A moment bootstrap for the t–J model on a two-dimensional net with triangles, hexagons and four sites per cell at n = 1/2

Spin-½ electrons move on an infinite two-dimensional lattice with sites A, B, C and D in each cell, and the operators c are projected so that no site is doubly occupied. Each cell's bonds, with the far end's cell offset in brackets, are of four types:
  α: A–B, A–D, B–C, C–D
  β: A–C
  γ: B–D
  δ: C–A(1,0), A–C(1,1)
Coordination numbers are 5 for A and C, and 3 for B and D.

  H = Σ_bonds [−t T_ij + J(S_i·S_j − (1/4) n_i n_j)],

with T_ij = Σ_σ (c†_iσ c_jσ + h.c.), n_i = n_i↑ + n_i↓ and S_i the spin at i. Here t = −1 and J = 0.2. There are n = 1/2 electrons per site, or 2 per cell, and e is the ground-state energy per site. Which families of operators raise the lower bound on e most?

Bounds on e are rounded outwards (lower ones down, upper ones up), and a tiny safety margin can shift even round values. Gaps and percentages come from the rounded bounds.

For any operators O_a, the matrix ⟨O_a† O_b⟩ is positive semidefinite. The expectation values (moments) of a ground state averaged over the symmetries of H obey this. So the least energy of all symmetric moments that do, and that have the given density, is a lower bound, which a sum of squares certifies. Sites are named by position, so B10 is site B of cell (1,0). The equations of motion
  [c↑(A10), H] = [c↑(C00) + c↑(B10) + c↑(C10) + c↑(D10) + c↑(C21)] − 0.05 [n(C00) + n(B10) + n(C10) + n(D10) + n(C21)] c↑(A10) + 0.1([S(C00) + S(B10) + S(C10) + S(D10) + S(C21)]·σ c(A10))↑ − 0.5 n(A10) [c↑(C00) + c↑(B10) + c↑(C10) + c↑(D10) + c↑(C21)] + (S(A10)·σ [c(C00) + c(B10) + c(C10) + c(D10) + c(C21)])↑,
  [c↑(B00), H] = [c↑(A00) + c↑(C00) + c↑(D00)] − 0.05 [n(A00) + n(C00) + n(D00)] c↑(B00) + 0.1([S(A00) + S(C00) + S(D00)]·σ c(B00))↑ − 0.5 n(B00) [c↑(A00) + c↑(C00) + c↑(D00)] + (S(B00)·σ [c(A00) + c(C00) + c(D00)])↑
suggest which O to try, with σ the Pauli matrices.

Positive density matrices on single bonds, kept throughout, give e ≥ −2.0001. At that optimum the amplitudes g = ⟨c†_i↑ c_j↑⟩ around site A have Σg² = 5 × 0.250² ≈ 0.313, above Pauli's limit ⟨n↑⟩(1 − ⟨n↑⟩) = 0.250 × 0.750 ≈ 0.188. Operators are taken from windows: those of radius 0 to 5, counted in bonds, around the site B00 hold 1, 4, 8, 24, 38 and 72 sites. Taking as O every c_i and c†_i in the largest window gives −0.9876. That optimum has Σg² = 2 × 0.0810² + 0.0549² + 2 × 0.1943² ≈ 0.092. The site is empty, spin up or spin down with probabilities 0.449, 0.2755 and 0.2755, and Cauchy–Schwarz limits Σg² to 0.449 × 0.2755 ≈ 0.124. With windows of radius 0, 1, 2, 3 and 5 this bound is −2.0001, −1.1001, −1.0620, −1.0033 and −0.9876.

Upper bounds come from trial states. Uncorrelated sites, filled at random, have energy −0.025. A Fermi sea with one fixed spin direction on each site (a net spin of 0.25 per site) gives e ≤ −0.7517. Separate strips holding 15/16 of the bonds, in matrix-product states of bond dimension 50, give e ≤ −0.7235. A gap is the distance from a lower bound to −0.7517, relative to the energy −0.025 + 0.7517 = 0.7267 gained over the uncorrelated sites.

Each round now tries every remaining family and keeps the best. One-site operators fill the window of radius 3, and the others that of radius 2, which has 10 bonds. Here a pair i, j is a bond; a triple i, j, k is any three connected sites; l is two bonds from i; ñ_i = n_i − 2/3. Adjoints and all spin components are included. The 5-site ρ is the density matrix of the sites A00 B00 C00 D00 A10. A ground state also has ⟨[H, O]⟩ = 0, which is tried for number-conserving O of low degree whose equation needs no new moments. Trials above a size limit were skipped. Each entry is the rise of the rounded lower bound, in percent of the distance 0.2359 from −0.9876 to the upper bound, and 0 stands for anything under 0.05.
family | new moments at first | round 1 | round 2 | round 3 | round 4 | round 5
{n_i, S_i, c†_i c_j} | 157 | 59.1 | 1.6 | 0.2 | 0.1 | 0
c_i c_j | 24 | 0 | 0.2 | 0.1 | 0 | 0
ñ_i c_j | 218 | 28.7 | 3.3 | kept | kept | kept
S_i c_j | 240 | 71.2 | kept | kept | kept | kept
S_i S_j | 23 | 6.3 | 0 | 0 | 0 | 0
c†_i c_j c_k | 1416 | 40.3 | not tried | not tried | not tried | not tried
ñ_i ñ_j c_k | 713 | 12.7 | 1.7 | 0.6 | not tried | not tried
c_i c_j c_k | 208 | 0 | 0 | 0.2 | 0.2 | 0
c†_i c_l | 59 | 0 | 0 | 0 | 0 | 0
S_i c_l | 377 | 5.8 | 0.8 | 1.3 | kept | kept
S_i S_l | 45 | 0 | 0 | 0 | 0 | 0
5-site ρ | 304 | 42.8 | 2.3 | 0.5 | 0.8 | kept
⟨[H, O]⟩ = 0 | 0 | no equations | no equations | 0.9 | 0.7 | 0.8
Once ñ_i c_j is in, the gain from ⟨[H, O]⟩ = 0 grows from 0% to 0.9%. Most of what {n_i, S_i, c†_i c_j} offered in round 1 is also supplied by S_i c_j. Most of what 5-site ρ offered in round 1 is also supplied by S_i c_j.

In the ladder each row adds to those above it. The last columns are some uncertified means at one optimum. Sums and limits use their unrounded values.
added | moments | largest matrix | seconds for this solve alone | lower bound | gap | T_ij on α | S_i·S_j on α | T_ij on β | T_ij on γ | T_ij on δ | Σg² | its Cauchy–Schwarz limit
bonds only | 14 | 2 | <0.1 | −2.0001 | 172% | −1.000 | 0.000 | −1.000 | −1.000 | −1.000 | 0.313 | 0.125
c_i | 126 | 72 | 0.1 | −0.9876 | 32% | −0.324 | −0.248 | −0.220 | −0.414 | −0.777 | 0.092 | 0.124
S_i c_j | 366 | 92 | 0.4 | −0.8197 | 9.4% | −0.255 | 0.005 | −0.247 | −0.671 | −0.616 | 0.059 | 0.125
ñ_i c_j | 606 | 112 | 0.7 | −0.8119 | 8.3% | −0.262 | 0.013 | −0.246 | −0.656 | −0.611 | 0.059 | 0.125
S_i c_l | 1031 | 140 | 3 | −0.8088 | 7.9% | −0.259 | 0.017 | −0.240 | −0.665 | −0.610 | 0.059 | 0.125
5-site ρ | 1219 | 140 | 4 | −0.8070 | 7.6% | −0.261 | 0.027 | −0.238 | −0.657 | −0.612 | 0.059 | 0.125
⟨[H, O]⟩ = 0 | 1219 | 140 | 4 | −0.8052 | 7.4% | −0.252 | 0.026 | −0.217 | −0.682 | −0.625 | 0.060 | 0.125
A spin with five neighbours has Σ_j S_i·S_j ≥ −1.75. In the row 'c_i', site A holds a spin with probability 0.551, which allows −0.964, yet the sum is −1.070. The later rows respect this to 0.01 at that site.

From the bound −0.8052 after round 5, leaving out c_i costs 0.0667; S_i c_j costs 0.0385; ñ_i c_j costs 0.0034; S_i c_l costs 0.0031; 5-site ρ costs 0.0020; ⟨[H, O]⟩ = 0 costs 0.0018.

The gap 0.0535 of the best bound splits among the terms of H by the difference of their uncertified means:
term | coefficient per site | mean in the bound | in the best trial state | part of the gap
T_ij on α bonds | 1 | −0.25241 | −0.22756 | 0.0249
S_i·S_j on α bonds | 0.2 | 0.02569 | 0.05770 | 0.0064
T_ij on β bonds | 0.25 | −0.21741 | −0.19635 | 0.0053
S_i·S_j on β bonds | 0.05 | 0.01171 | 0.04188 | 0.0015
T_ij on γ bonds | 0.25 | −0.68165 | −0.82792 | −0.0366
T_ij on δ bonds | 0.5 | −0.62470 | −0.53620 | 0.0443
S_i·S_j on δ bonds | 0.1 | −0.03200 | 0.02632 | 0.0058
n_i n_j on δ bonds | −0.025 | 0.13947 | 0.10529 | 0.0009
Four smaller terms, not listed, make up 0.0010.

Result: −0.8052 ≤ e ≤ −0.7517, a gap of 7.4%.